8 to 45 fermions held together by gravity in two dimensions

N identical fermions move in the two-dimensional continuum at zero total momentum, with H = Σpᵢ²/2m + Σv(rᵢⱼ) over all pairs and v(r) = −1/r. Units are ħ = m = 1. They have three spin states. Bound the bottom E of the spectrum when these hold 3 + 3 + 2, 5 + 5 + 4, 9 + 9 + 9 or 15 + 15 + 15 particles.

Bounds are rounded outwards (lower ones down, upper ones up), with each boson energy in the summary rounded up. Gaps come from the printed numbers.

Pairs. At zero total momentum H is the sum over pairs of ap² + v with a = 2/N (Hall–Post), so an even pair is above that operator's lowest even level, and an odd pair above its lowest odd one (0 if there is none). Even pairs outnumber odd ones by at most Σ(column − row) over the Young diagram whose columns are the spin populations.
Stars. H is also half the sum, over each choice of a central particle, of the others moving independently around it in ap² + v with a = 1/(N − 1) (Lévy-Leblond). They must fill its levels by Pauli's rule. Let Fₙ be the sum of the lowest n states; labels such as 1p count the levels within a partial wave. A spin state with n particles then contributes [(N − n)Fₙ + nFₙ₋₁]/2.
Upper bounds come from determinants of oscillator orbitals, the lowest being exp(−r²/2s), filled in the order x, y, xx, xy, …. With Q quanta, their internal kinetic energy is (Q + (N − 1))/2s, and their potential energy is a sum of Talmi integrals Iₖ, the means of v in the densities r²ᵏ exp(−r²/2s). As v is concave in r², any tangent α + λr² lies above it, and that solvable problem bounds E from the same side (envelope theory).

N = 3 + 3 + 2. At a = 1/4 the even and odd levels are −4 and −4/9. The diagram gives 0, so at least 14 of the 28 pairs are odd, and E ≥ 14 × (−4) + 14 × (−4/9) ≥ −62.3. At a = 1/7 the lowest states are at or above −7 (1s) and −7/9 (2s, 1p ×2), so E ≥ 5 F₃ + 6 F₂ + F₁ = 5 × (−77/9) + 6 × (−70/9) + 1 × (−7) ≥ −96.5. The determinant has Q = 5 and ⟨H⟩ = 6/s + 12I₀ + 12I₁ + 4I₂. At s = 0.241, I₀, I₁, … ≈ −2.5530, −1.2765, −0.95738, so ⟨H⟩ ≈ 24.90 − 49.78 and E ≤ −24.8. The tangent at r = 1.47 has α ≈ −1.020 and λ ≈ 0.1574, so E ≤ 28α + 12√(16λ) ≤ −9.5.

N = 5 + 5 + 4. At a = 1/7 the even and odd levels are −7 and −7/9. The diagram gives −13, so at least 52 of the 91 pairs are odd, and E ≥ 39 × (−7) + 52 × (−7/9) ≥ −313.5. At a = 1/13 the lowest states are at or above −13 (1s), −13/9 (2s, 1p ×2) and −13/25 (3s), so E ≥ 9 F₅ + 10 F₄ + 2 F₃ = 9 × (−1339/75) + 10 × (−52/3) + 2 × (−143/9) ≥ −365.8. The determinant has Q = 16 and ⟨H⟩ = 14.5/s + (1815/64)I₀ + (649/16)I₁ + (69/32)I₂ + (201/16)I₃ + (471/64)I₄. At s = 0.175, I₀, I₁, … ≈ −2.996, −1.498, −1.123, −0.9362, −0.8192, so ⟨H⟩ ≈ 82.9 − 165.9 and E ≤ −83.0. The tangent at r = 1.42 has α ≈ −1.05634 and λ ≈ 0.174624, so E ≤ 91α + 29√(28λ) ≤ −32.0.

N = 9 + 9 + 9. At a = 2/27 the even and odd levels are −27/2 and −3/2. The diagram gives −81, so at least 216 of the 351 pairs are odd, and E ≥ 135 × (−27/2) + 216 × (−3/2) ≥ −2147. At a = 1/26 the lowest states are at or above −26 (1s), −26/9 (2s, 1p ×2) and −26/25 (3s, 2p ×2, 1d ×2), so E ≥ 27 F₉ + 13.5 F₈ = 27 × (−598/15) + 13.5 × (−2912/75) ≥ −1601. The determinant has Q = 51 and ⟨H⟩ ≈ 38.5/s − 231.154/√s. At s = 0.111, ⟨H⟩ ≈ 346.85 − 693.81 and E ≤ −346. The tangent at r = 1.3 has α ≈ −1.154 and λ ≈ 0.2276, so E ≤ 351α + 77√(54λ) ≤ −135.

N = 15 + 15 + 15. At a = 2/45 the even and odd levels are −45/2 and −5/2. The diagram gives −270, so at least 630 of the 990 pairs are odd, and E ≥ 360 × (−45/2) + 630 × (−5/2) ≥ −9675. At a = 1/44 the lowest states are at or above −44 (1s), −44/9 (2s, 1p ×2), −44/25 (3s, 2p ×2, 1d ×2) and −44/49 (4s, 3p ×2, 2d ×2, 1f ×2), so E ≥ 45 F₁₅ + 22.5 F₁₄ = 45 × (−53548/735) + 22.5 × (−52888/735) ≥ −4898. The determinant has Q = 120 and ⟨H⟩ ≈ 82/s − 582.55/√s. At s = 0.0793, ⟨H⟩ ≈ 1034.0 − 2068.7 and E ≤ −1034. The tangent at r = 1.23 has α ≈ −1.2195 and λ ≈ 0.26869, so E ≤ 990α + 164√(90λ) ≤ −400.

Summary. The first bound puts every pair in the even level. The gap is between the best lower bound and the upper one, relative to the size of the lower bound.
N | no Pauli rule | parity | stars | upper bound | gap
3 + 3 + 2 | −112.0 | −62.3 | −96.5 | −24.8 | 60% (parity)
5 + 5 + 4 | −637.0 | −313.5 | −365.8 | −83.0 | 74% (parity)
9 + 9 + 9 | −4739 | −2147 | −1601 | −346 | 78% (stars)
15 + 15 + 15 | −22275 | −9675 | −4898 | −1034 | 79% (stars)
Subtracting the energy of a Gaussian state of as many bosons proves that antisymmetry costs at least −62.3 + 87.9 = 25.6 for N = 8, −313.5 + 500.2 = 186.7 for N = 14, −1601 + 3721 = 2120 for N = 27 and −4898 + 17494 = 12596 for N = 45.